Torsional levels of isopropylphosphine

Let φ be the H–C–P–(lone pair) dihedral angle of isopropylphosphine (SMILES CC(C)P). In cm⁻¹, on 2π-periodic functions,

H = −F d²/dφ² + V, F = 4.54, V = 443 − 55 cos φ − 37 cos 2φ + 444 cos 3φ − 8 cos 4φ + 4 cos 5φ + 6 cos 6φ.

V was fitted to MP2/def2-TZVP energies along a relaxed scan (rms error 1 cm⁻¹), and F to the inverse reduced moment of inertia; the rounded numbers define H. Let E₀ < E₁ < … be the levels whose states are even in φ. Bound the ground level E₀ and the spacings above it, and find what they prove about the shape of isopropylphosphine. All claims are about this model, not about experiment.

Bounds, including derived ones, the tabulated min U and any figure marked "at least", are rounded outwards (lower ones down, upper ones up). Percentages come from the printed numbers.

Between 0° and 180°, V peaks at 0° (797.0) and 120° (941.1). The well at 58° has V = 0.58 and V″ = 3617.7, so its harmonic quantum is √(2·4.54·3617.7) = 181.24 and its harmonic ground level 91.20. The well at 180° has V = 11.00 and V″ = 4101.0, so its harmonic quantum is √(2·4.54·4101.0) = 192.97 and its harmonic ground level 107.49.

For any S(φ), Barta's inequality with exp S gives E₀ ≥ min U, where U = V − 4.54(S″ + S′²). A cosine series S makes U a polynomial in cos φ, whose minimum is checked by Sturm's theorem.

S = 1.115 cos φ − 0.205 cos 2φ − 2 cos 3φ gives a U with the minima 83.85 at 50°, 83.81 at 69° and 83.94 at 180°.

S = 1.3105 cos φ − 0.32795 cos 2φ − 2.5884 cos 3φ + 0.0284 cos 4φ − 0.025 cos 5φ − 0.13057 cos 6φ gives a U with the minima 88.415 at 45°, 88.414 at 60°, 88.416 at 76° and 88.417 at 180°.

cosines in S | best min U found | distance to the upper bound 89.063943, relative to the zero-point energy 88.5 | time
1 | 0.5 | 100% | 60 ms
2 | 3.3 | 97% | 80 ms
3 | 83.8 | 5.9% | 100 ms
4 | 83.8 | 5.9% | 100 ms
6 | 88.41 | 0.74% | 300 ms
8 | 88.88 | 0.21% | 400 ms
12 | 89.036 | 0.032% | 1.1 s

Excited levels need another argument. Keep cos mφ for m ≤ M. Within the omitted waves H ≥ 4.54m², and only the first 6 of them couple back, so a finite matrix bounds every level from below. That floor passes E₁ only from m ≈ √(105.1/4.54) = 4.8. The upper ends are Ritz values, and the results after this table use M = 24.

M | E₀ | E₁ | time
4 | [−25, 136] | [−5, 168] | 6 ms
8 | [78, 95] | [97, 111] | 7 ms
12 | [89.01, 89.14] | [105.00, 105.22] | 10 ms
16 | [89.06389, 89.06410] | [105.0866, 105.0880] | 10 ms
20 | [89.063942, 89.063945] | [105.086971, 105.086975] | 10 ms
24 | [89.063942, 89.063943] | [105.086972, 105.086973] | 20 ms

In this table Barta's bound with 4 cosines is passed at M = 12. The lowest harmonic level, 91.20, is too high by at least 2.1.

With E₁ in [105.086972, 105.086973], the spacing E₁ − E₀ is 16.023 to 16.024. The same truncation works in the other sector, where the bounds are subtracted before rounding. Among sin mφ, the lowest level is 4.4618×10⁻⁵ to 4.4621×10⁻⁵ above E₀. E₀ is about 707.9 below the lowest peak, at 0°.

Which levels belong to the well at 180°? A Ritz vector's residual, over the certified distance to the neighbouring levels, bounds the error in any probability (Davis–Kahan), here by 0.0002. The weights from 120° to 180°, with its symmetric images, are:

level | energy | weight
E₀ | [89.063942, 89.063943] | ≤ 0.001
E₁ | [105.086972, 105.086973] | ≥ 0.999

So E₁ is the first of these levels to lie mostly in that range, and it is below the well's rim, 941.1. That conformer of isopropylphosphine is 16.023 to 16.024 cm⁻¹ above the ground level. Against the well at 58°, the minima alone would say 10.42, and the harmonic levels 16.29.

Gaps and ratios use the printed bounds unless stated. Intermediate decimals and uncertified values are each rounded from full precision, but the harmonic levels and the differences between wells use the printed ones.